A Jastrow factor for the transverse-field Ising model on a ring of eight sites

Each site has a spin ½ with Pauli matrices X, Y, Z, and a string is a product of these. Enclose the lowest eigenvalue E₀ of
  (a) H = −Z₁Z₂ − Z₁Z₈ − Z₂Z₃ − Z₃Z₄ − Z₄Z₅ − Z₅Z₆ − Z₆Z₇ − Z₇Z₈ − X₁ − X₂ − X₃ − X₄ − X₅ − X₆ − X₇ − X₈
  (b) H = −Z₁Z₂ + 2Z₁Z₈ + 2Z₂Z₃ − Z₃Z₄ + 2Z₄Z₅ − Z₅Z₆ + 2Z₆Z₇ + 2Z₇Z₈ − 2X₁ − 3X₂ − 2X₃ − 2X₄ − 3X₅ − 2X₆ − 3X₇ − 3X₈

Bounds are rounded outwards (lower ones down, upper ones up). Percentages come from the rounded numbers as printed.

(a) Call a bond broken if its ZZ term is positive, and let ψ be the product of a factor x for each broken bond. No off-diagonal element of H is positive, so the least value of Hψ/ψ is a lower bound (Barta). Flipping a spin multiplies ψ by x for each of its bonds that breaks, and by 1/x for each that heals. Divide the size of each ZZ coupling into shares for its first and second site. Then Hψ/ψ is a sum over sites of a field term, the coefficient of X times those factors, and a bond term, the shares of the broken bonds minus those of the others. Each site can be minimized separately. Take
bond | x | shares of its two sites
1–2 | 2/3 | 1/2, 1/2
1–8 | 2/3 | 1/2, 1/2
2–3 | 2/3 | 1/2, 1/2
3–4 | 2/3 | 1/2, 1/2
4–5 | 2/3 | 1/2, 1/2
5–6 | 2/3 | 1/2, 1/2
6–7 | 2/3 | 1/2, 1/2
7–8 | 2/3 | 1/2, 1/2
Each line names a site's bonds, and gives its field term plus its bond term for every pattern, in binary order with 1 for broken (00, 01, 10, 11 for two bonds):
  sites 1 (1–2, 1–8), 2 (1–2, 2–3), 3 (2–3, 3–4), 4 (3–4, 4–5), 5 (4–5, 5–6), 6 (5–6, 6–7), 7 (6–7, 7–8) and 8 (1–8, 7–8), x = (2/3, 2/3), shares (1/2, 1/2): −4/9 − 1, −1, −1, −9/4 + 1; least −13/9
So E₀ ≥ −13/9 − 13/9 − 13/9 − 13/9 − 13/9 − 13/9 − 13/9 − 13/9 = −104/9 ≥ −11.5556.

For an upper bound, take these blocks side by side (unnormalized, with Z = 1 on ↑):
  |↑↑⟩ + 2|↑↓⟩ + 2|↓↑⟩ + 7|↓↓⟩ on sites 1 and 8, with ⟨X₁⟩ = ⟨X₈⟩ = 16/29, ⟨Z₁⟩ = ⟨Z₈⟩ = −24/29, ⟨Z₁Z₈⟩ = 21/29
  |↑↑⟩ + 2|↑↓⟩ + 2|↓↑⟩ + 7|↓↓⟩ on sites 2 and 3, with ⟨X₂⟩ = ⟨X₃⟩ = 16/29, ⟨Z₂⟩ = ⟨Z₃⟩ = −24/29, ⟨Z₂Z₃⟩ = 21/29
  |↑↑⟩ + 2|↑↓⟩ + 2|↓↑⟩ + 7|↓↓⟩ on sites 4 and 5, with ⟨X₄⟩ = ⟨X₅⟩ = 16/29, ⟨Z₄⟩ = ⟨Z₅⟩ = −24/29, ⟨Z₄Z₅⟩ = 21/29
  |↑↑⟩ + 2|↑↓⟩ + 2|↓↑⟩ + 7|↓↓⟩ on sites 6 and 7, with ⟨X₆⟩ = ⟨X₇⟩ = 16/29, ⟨Z₆⟩ = ⟨Z₇⟩ = −24/29, ⟨Z₆Z₇⟩ = 21/29
A term's mean is the product of its parts' means in the blocks. This gives ⟨H⟩ = −(−24/29)·(−24/29) − 21/29 − 21/29 − (−24/29)·(−24/29) − 21/29 − (−24/29)·(−24/29) − 21/29 − (−24/29)·(−24/29) − 16/29 − 16/29 − 16/29 − 16/29 − 16/29 − 16/29 − 16/29 − 16/29 = −8452/841 ≤ −10.0499.

Hence −11.5556 ≤ E₀ ≤ −10.0499, a gap of 15% of the trial energy's depth below the spectrum's mean (at 0). Numerically (uncertified) E₀ ≈ −10.2517, so the lower bound has 87% of the slack.

(b) Take
bond | x | shares of its two sites
1–2 | 4/5 | 1/4, 3/4
1–8 | 2/3 | 1, 1
2–3 | 2/3 | 5/4, 3/4
3–4 | 4/5 | 1/2, 1/2
4–5 | 2/3 | 3/4, 5/4
5–6 | 4/5 | 3/4, 1/4
6–7 | 2/3 | 1, 1
7–8 | 4/5 | 1, 1
The site terms are
  sites 1 (1–2, 1–8) and 6 (5–6, 6–7), x = (4/5, 2/3), shares (1/4, 1): −16/15 − 5/4, −12/5 + 3/4, −5/3 − 3/4, −15/4 + 5/4; least −5/2
  site 2 (1–2, 2–3), x = (4/5, 2/3), shares (3/4, 5/4): −8/5 − 2, −18/5 + 1/2, −5/2 − 1/2, −45/8 + 2; least −29/8
  site 3 (2–3, 3–4), x = (2/3, 4/5), shares (3/4, 1/2): −16/15 − 5/4, −5/3 − 1/4, −12/5 + 1/4, −15/4 + 5/4; least −5/2
  site 4 (3–4, 4–5), x = (4/5, 2/3), shares (1/2, 3/4): −16/15 − 5/4, −12/5 + 1/4, −5/3 − 1/4, −15/4 + 5/4; least −5/2
  site 5 (4–5, 5–6), x = (2/3, 4/5), shares (5/4, 3/4): −8/5 − 2, −5/2 − 1/2, −18/5 + 1/2, −45/8 + 2; least −29/8
  sites 7 (6–7, 7–8) and 8 (1–8, 7–8), x = (2/3, 4/5), shares (1, 1): −8/5 − 2, −5/2, −18/5, −45/8 + 2; least −29/8
So E₀ ≥ −5/2 − 29/8 − 5/2 − 5/2 − 29/8 − 5/2 − 29/8 − 29/8 = −49/2 = −24.5.

For an upper bound, take these blocks side by side:
  2|↑↑⟩ + 3|↑↓⟩ + 3|↓↑⟩ + 2|↓↓⟩ on sites 1 and 8, with ⟨X₁⟩ = ⟨X₈⟩ = 12/13, ⟨Z₁⟩ = ⟨Z₈⟩ = 0, ⟨Z₁Z₈⟩ = −5/13
  2|↑↑⟩ + 3|↑↓⟩ + 3|↓↑⟩ + 2|↓↓⟩ on sites 2 and 3, with ⟨X₂⟩ = ⟨X₃⟩ = 12/13, ⟨Z₂⟩ = ⟨Z₃⟩ = 0, ⟨Z₂Z₃⟩ = −5/13
  2|↑↑⟩ + 3|↑↓⟩ + 3|↓↑⟩ + 2|↓↓⟩ on sites 4 and 5, with ⟨X₄⟩ = ⟨X₅⟩ = 12/13, ⟨Z₄⟩ = ⟨Z₅⟩ = 0, ⟨Z₄Z₅⟩ = −5/13
  2|↑↑⟩ + 3|↑↓⟩ + 3|↓↑⟩ + 2|↓↓⟩ on sites 6 and 7, with ⟨X₆⟩ = ⟨X₇⟩ = 12/13, ⟨Z₆⟩ = ⟨Z₇⟩ = 0, ⟨Z₆Z₇⟩ = −5/13
This gives ⟨H⟩ = 2·(−5/13) + 2·(−5/13) + 2·(−5/13) + 2·(−5/13) − 2·(12/13) − 3·(12/13) − 2·(12/13) − 2·(12/13) − 3·(12/13) − 2·(12/13) − 3·(12/13) − 3·(12/13) = −280/13 ≤ −21.5384.

Hence −24.5 ≤ E₀ ≤ −21.5384, a gap of 14% of the trial energy's depth below the spectrum's mean (at 0). Numerically E₀ ≈ −22.2899, so the lower bound has 75% of the slack.